Ground state of 15 particles with the Coulomb repulsion 1/r in a 2D Mexican-hat trap

15 identical classical particles move in 2 dimensions, each with the energy U = ρ⁴/4 − ρ²/2 at distance ρ from the centre. Each of the 105 pairs adds v = 1/r, with r the straight-line distance. Enclose the lowest energy E₀ over all configurations.

Bounds, including the cost of any other n, are rounded outwards (lower ones down, upper ones up). Gaps come from the printed bounds.

The tangent in r² at r = 2.24 gives v ≥ 0.66964 − 0.044487r² (rounded outwards). As Σ_pairs r² ≤ 15 Σρ², each particle is left with U − 0.667305ρ² ≥ −1.3627, and E₀ ≥ 49.8. A regular 15-gon at ρ = 1.61 has the distances 0.669, 1.31, 1.893, 2.393, 2.789, 3.062, 3.202. Unrounded, they give v = 1.4937, 0.76354, 0.52835, 0.41790, 0.35860, 0.32654, 0.31227, with U = 0.383696, so E₀ ≤ 68.77.

The best of 600 numerical descents (3 mirror lines), with its particles grouped by ρ, and with distances and energies from the unrounded positions:
particles | ρ | azimuths φ (°) | nearest r | ΣU | Σv within
3 | 0.805 | 74 194 314 | 0.962 | −0.657000 | 2.151884
12 | 1.64 to 1.71 | 0 29 59 90 120 149 179 210 240 269 299 330 | 0.82 to 0.86 | 6.886831 | 35.680259
Pairs between rows add 22.771335. The total, verified and rounded up, gives E₀ ≤ 66.8334.

Let K(x, x′) = Σ_m K_m(ρ, ρ′) cos m(φ − φ′). If each K_m is a positive semidefinite form in a few functions of ρ, then Σ_ij K, with i = j included, is a sum of squares. Subtracting it and sharing the one-body terms among the pairs gives E₀ ≥ 105 min [v − 2K(x, x′) + W(x) + W(x′)] with W = [U − K(x, x)]/14. With functions adapted to the trial configuration above, a semidefinite program picks K at sampled positions, and the minimum is then bounded rigorously on small cells, and far out by the growth of U. Its dual, the relaxed optimum, is a pair distribution that no configuration need have. The table gives its (uncertified) particle count and mean ρ in zones cut midway between the rows above. Gaps are relative to 15a|v′(a)| = 17.4, with a = 0.862 the median nearest distance.
functions for m = 0, 1, … | relaxed optimum | lower bound | gap | seconds
3 1 1 1 | 0.1 at 0.69, 14.9 at 1.57 | 60.39 | 37% | 6.4
4 2 2 1 1 1 | 0.96 at 0.49, 14.04 at 1.6 | 64.18 | 15% | 7.2
5 3 3 3 2 2 1 1 1 | 2.71 at 0.83, 12.29 at 1.66 | 66.293 | 3.1% | 8.2
7 5 5 4 4 3 3 2 2 2 1 1 1 | 3.16 at 0.84, 11.84 at 1.68 | 66.7874 | 0.26% | 13
9 7 7 6 6 5 5 4 4 4 3 3 2 2 2 1 1 1 1 | 3.06 at 0.81, 11.94 at 1.68 | 66.8236 | 0.056% | 25

A harmonic costs nothing on a thin ring where its own sum vanishes. On the trial's largest row, the unrounded angles give Σ_ij cos m(φ − φ′) = 0, 0, 0.09, 0, 0, 0.03, 0, 0, 0.78, 0, 0, 140.98, 0, 0 for m = 1 to 14. Most of the best kernel's gap of 0.0098 is lost in passing from sampled positions to whole cells.

The number n of particles with ρ < 1.25 is 3 in the trial and 3.06 in the best kernel's relaxed optimum. Once n is fixed, pairs with two, one or no particles there can have separate minima. For n = 3 a new kernel gives 3 × 0.6241571 + 36 × 0.6351545 + 66 × 0.6376815 ≥ 66.8250. One more kernel is made for n = 0 to 2 together and one for n = 4 to 15 together (69 s in all), and each n takes the best bound from any kernel, the earlier ones included:
n | E, at least
0 | 67.3082
1 | 67.1558
2 | 66.9785
3 | 66.8250
4 | 66.8883
5 | 67.0263
6 to 15 | 67.1660
Every ground state thus has n = 3, and any other n costs at least 0.054 more. In all, 66.8250 ≤ E₀ ≤ 66.8334, a gap of 0.048% against the tangent's 98%.